Frustrating spins 1/2 on a 13-site fragment of the triangular lattice

All 13 sites have spin s = 1/2. H = Σ J Sᵢ·Sⱼ over 20 bonds:
J = 1 on 1–2, 2–5, 2–6, 3–4, 3–8, 3–9, 5–11, 6–7, 6–11, 7–8, 8–12, 9–12, 10–11, 12–13
J = x on 1–5, 4–9, 5–6, 5–10, 8–9, 9–13
As x rises from 0, bound the first point x* at which the ground state's total spin changes.

Bounds are rounded outwards (lower ones down, upper ones up), and the intercepts and slopes of the states' lines are rounded up. Percentages come from the printed bounds.

Write H = A + xB. For x ≤ 0, Lieb–Mattis applies to the sublattices {1,4,5,6,8,9,10,13} and {2,3,7,11,12}, of spins 8×1/2 = 4 and 5×1/2 = 5/2, so S = 3/2. Let E be the lowest energy with S = 3/2, and F that of the other 6 sectors. Certified diagonalization (0.1 s) gives, at x = 0:
S | multiplets | energy ≥ | slope ⟨B⟩ ≤
1/2 | 429 | −5.501 | 1.300
3/2 | 572 | −5.629 | 1.345
5/2 | 429 | −4.767 | 1.325
7/2 | 208 | −3.208 | 1.328
9/2 | 65 | −1.546 | 1.359
The 2 sectors left out have energy ≥ 0.914.

Split B into solvable pieces, with S(…) summing spins:
  S₅·S(1,6,10) ≥ −(1/2)×(3/2 + 1) = −1.25; likewise S₉·S(4,8,13)
So B ≥ −2×1.25 = −2.5. By Weyl, F ≥ −5.501 − 2.5x while E's state at x = 0 gives E ≤ −5.628 + 1.345x, so x* ≥ 0.127/3.845 ≥ 0.0330.

E and F are concave, so they lie above their chords and below their states' lines ⟨A⟩ + x⟨B⟩. The spin holds while one of E's lines is under F's chords, and has changed once one of F's lines is under E's chords. A coarse scan first finds the spin changed at x = 1, so start there.
x = 1: E ≥ −5.059 with line −2.929 − 2.129x, and F ≥ −5.691 (S = 1/2) with line −3.39 − 2.3x.
  −5.628 + 1.345x minus F's chord is −0.127 at 0 and 1.408 at 1, so x* ≥ 1×0.127/1.535 ≥ 0.082.
  −3.39 − 2.3x minus E's chord is 2.239 at 0 and −0.631 at 1, so x* ≤ 1×2.239/2.87 ≤ 0.79.
x = 0.5: E ≥ −4.982 with line −5.588 + 1.214x, and F ≥ −4.924 (S = 1/2) with line −5.216 + 0.587x.
  [0, 0.5] is safe: at worst, at 0.5, −4.981 < −4.924.
  −5.588 + 1.214x minus F's chord is −0.057 at 0.5 and 1.317 at 1, so x* ≥ 0.5 + 0.5×0.057/1.374 ≥ 0.52.
  −3.39 − 2.3x minus E's chord is 0.442 at 0.5 and −0.631 at 1, so x* ≤ 0.5 + 0.5×0.442/1.073 ≤ 0.71.
x = 0.6: E ≥ −4.864 with line −5.547 + 1.14x, and F ≥ −4.94 (S = 1/2) with line −4.446 − 0.822x.
  −5.588 + 1.214x minus F's chord is −0.057 at 0.5 and 0.0804 at 0.6, so x* ≥ 0.5 + 0.1×0.057/0.1374 ≥ 0.541.
  −4.446 − 0.822x minus E's chord is 0.125 at 0.5 and −0.0752 at 0.6, so x* ≤ 0.5 + 0.1×0.125/0.2002 ≤ 0.563.
x = 0.55: E ≥ −4.9219 with line −5.5716 + 1.1815x, and F ≥ −4.9057 (S = 1/2) with line −4.9619 + 0.1024x.
  [0.5, 0.55] is safe: at worst, at 0.55, −4.921 < −4.906.
  −5.5716 + 1.1815x minus F's chord is −0.016075 at 0.55 and 0.0773 at 0.6, so x* ≥ 0.55 + 0.05×0.016075/0.093375 ≥ 0.5586.
  −4.446 − 0.822x minus E's chord is 0.0238 at 0.55 and −0.0752 at 0.6, so x* ≤ 0.55 + 0.05×0.0238/0.099 ≤ 0.5621.
x = 0.564: E ≥ −4.9054 with line −5.5657 + 1.171x, and F ≥ −4.9122 (S = 1/2) with line −4.5162 − 0.7019x.
  −5.5716 + 1.1815x minus F's chord is −0.016075 at 0.55 and 0.006966 at 0.564, so x* ≥ 0.55 + 0.014×0.016075/0.023041 ≥ 0.5597.
  −4.5162 − 0.7019x minus E's chord is 0.019655 at 0.55 and −0.0066716 at 0.564, so x* ≤ 0.55 + 0.014×0.019655/0.0263266 ≤ 0.5605.

So 0.5597 ≤ x* ≤ 0.5605. The width is 0.14% of the lower end, and Weyl's bound reached 5.9% of that end. Classical spins start to cant near 0.423. Further diagonalization finds a ground state with S = 1/2 at x = 0.562, 1, 1.5, 2, 3, 5 and 10.